Casimir bounds for Fe₅ as a 5-site fragment of the triangular lattice

All 5 sites are Fe³⁺ (s = 5/2). H = Σ J Sᵢ·Sⱼ over 6 bonds (model values, cm⁻¹):
J = 60 on 1–2, 1–3, 2–3, 2–4, 3–4, 3–5
Bound E₀, the lowest of its 7776 energies, by splitting H into solvable pieces.

Bounds are rounded outwards (lower ones down, upper ones up). Gaps come from the printed bounds.

If H is a sum of pieces, E₀ is at least the sum of their lowest eigenvalues. S(A) sums the spins on the sites A, so S(A)² = Σ s(s+1) + 2Σ Sᵢ·Sⱼ. Two such spins of sizes a and b, coupled to c (written a ⊗ b → c), have S(A)·S(B) = [c(c+1) − a(a+1) − b(b+1)]/2. Images are under (1 4).

Minimizing each bond, E₀ ≥ −6×60×(5/2)×(5/2 + 1) = −3150. That would need S₃·S(1,2,4,5) = −4×8.75 = −35, below its minimum −27.5.

A star is a site with some of its neighbours. A linear program shares the couplings among stars:
  60 S₂·S(1,3,4) ≥ −60×(5/2)×(15/2 + 1) = −1275
  60 S₃·S(1,4,5) ≥ −60×(5/2)×(15/2 + 1) = −1275
So E₀ ≥ −1275 − 1275 = −2550. No weights do better: ⟨Sᵢ·Sⱼ⟩ = −7.5 on 1–2, 1–3, 2–4, 3–4; −6.25 on 2–3, 3–5 obeys all such inequalities at this energy. But it makes S(1,2,3)² = 26.25 + 2×(−2×7.5 − 6.25) = −16.25, below its minimum 0.75.

Adding triangles:
  15 S(1,2,3)² ≥ 15×(1/2)×(3/2) = 11.25; likewise S(2,3,4)²
  30 S₂·S(1,4) ≥ −30×(5/2)×(5 + 1) = −450
  30 S₃·S(1,5) ≥ −30×(5/2)×(5 + 1) = −450; likewise S₃·S(4,5)
Pairs in several pieces get their full J: 2×30 = 60 on 1–2, 1–3, 2–3, 3–5 (and pairs equivalent by symmetry). Subtract the squares' s(s+1) terms, 90×8.75 = 787.5. So E₀ ≥ 2×11.25 − 450 − 2×450 − 787.5 = −2115. Bicliques such as S(1,4)·S(2,3) gain nothing.

S(A)², S(B)² and S(A)·S(B) commute, so mixed pieces are solvable too, bonded or not:
  60 S₃·S(1,2,4,5) + 15 S(1,2,4,5)² is least at 5/2 ⊗ 5 → 5/2: 60×(−15) + 15×30 = −450
  −30 S₅·S(1,2,4) + 15 S(1,2,4)² is least at 5/2 ⊗ 5/2 → 5: −30×6.25 + 15×8.75 = −56.25
  −60 S₁·S₄ ≥ −60×(5/2)×(5/2) = −375
Pairs in several pieces get their full J: 2×30 = 60 on 1–2; 2×30 − 60 = 0 on 1–4; 30 − 30 = 0 on 1–5, 2–5. Subtract the squares' s(s+1) terms, 105×8.75 = 918.75. So E₀ ≥ −450 − 56.25 − 375 − 918.75 = −1800.

Any state's mean energy bounds E₀ from above. A collinear state with 2, 3 down frustrates 2–3 and gives −5×375 + 375 = −1500. In a coupled state Sᵢ acts as gᵢS(A) (projection theorem), with g = 1 at first. Joining A to B adds the energy K times the product S(A)·S(B), where K = Σ J gᵢgⱼ over the bonds between them:
  Align S(1,4) to 5: g = 1/2.
  S(1,4) with S₂, 5 ⊗ 5/2 → 5/2: product (8.75 − 30 − 8.75)/2 = −15, K = 2×60×(1/2) = 60, energy −900; g scales by (30 − 15)/8.75 = 12/7 and −5/7.
  S(1,2,4) with S₅, 5/2 ⊗ 5/2 → 5: product (30 − 8.75 − 8.75)/2 = 6.25, K = 0, energy 0; g scales by 1/2 and 1/2.
  S(1,2,4,5) with S₃, 5 ⊗ 5/2 → 5/2: product (8.75 − 30 − 8.75)/2 = −15, K = 2×60×(3/7) + 60×(−5/14) + 60×(1/2) = 60, energy −900.
So E₀ ≤ −2×900 = −1800, with S = 5/2.

method | certified E₀ | relative gap to −1800.0
6 bonds | ≥ −3150.0 | 75%
+ 17 stars | ≥ −2550.0 | 42%
+ 2 triangles | ≥ −2115.0 | 18%
+ 1 biclique | ≥ −2115.0 | 18%
3 pieces as above | ≥ −1800.0 | 0
SDP, ⟨O†O⟩ ≥ 0 for O linear in the spins (7 moments, <0.1 s) | ≥ −2100.1 | 17%
SDP, O quadratic (41 moments, <0.1 s) | ≥ −1800.001 | <0.001%
collinear | ≤ −1500.0 | 17%
coupled | ≤ −1800.0 | 0

The bounds meet: E₀ = −1800 cm⁻¹ exactly, and the coupled state minimizes every piece of the last split at once.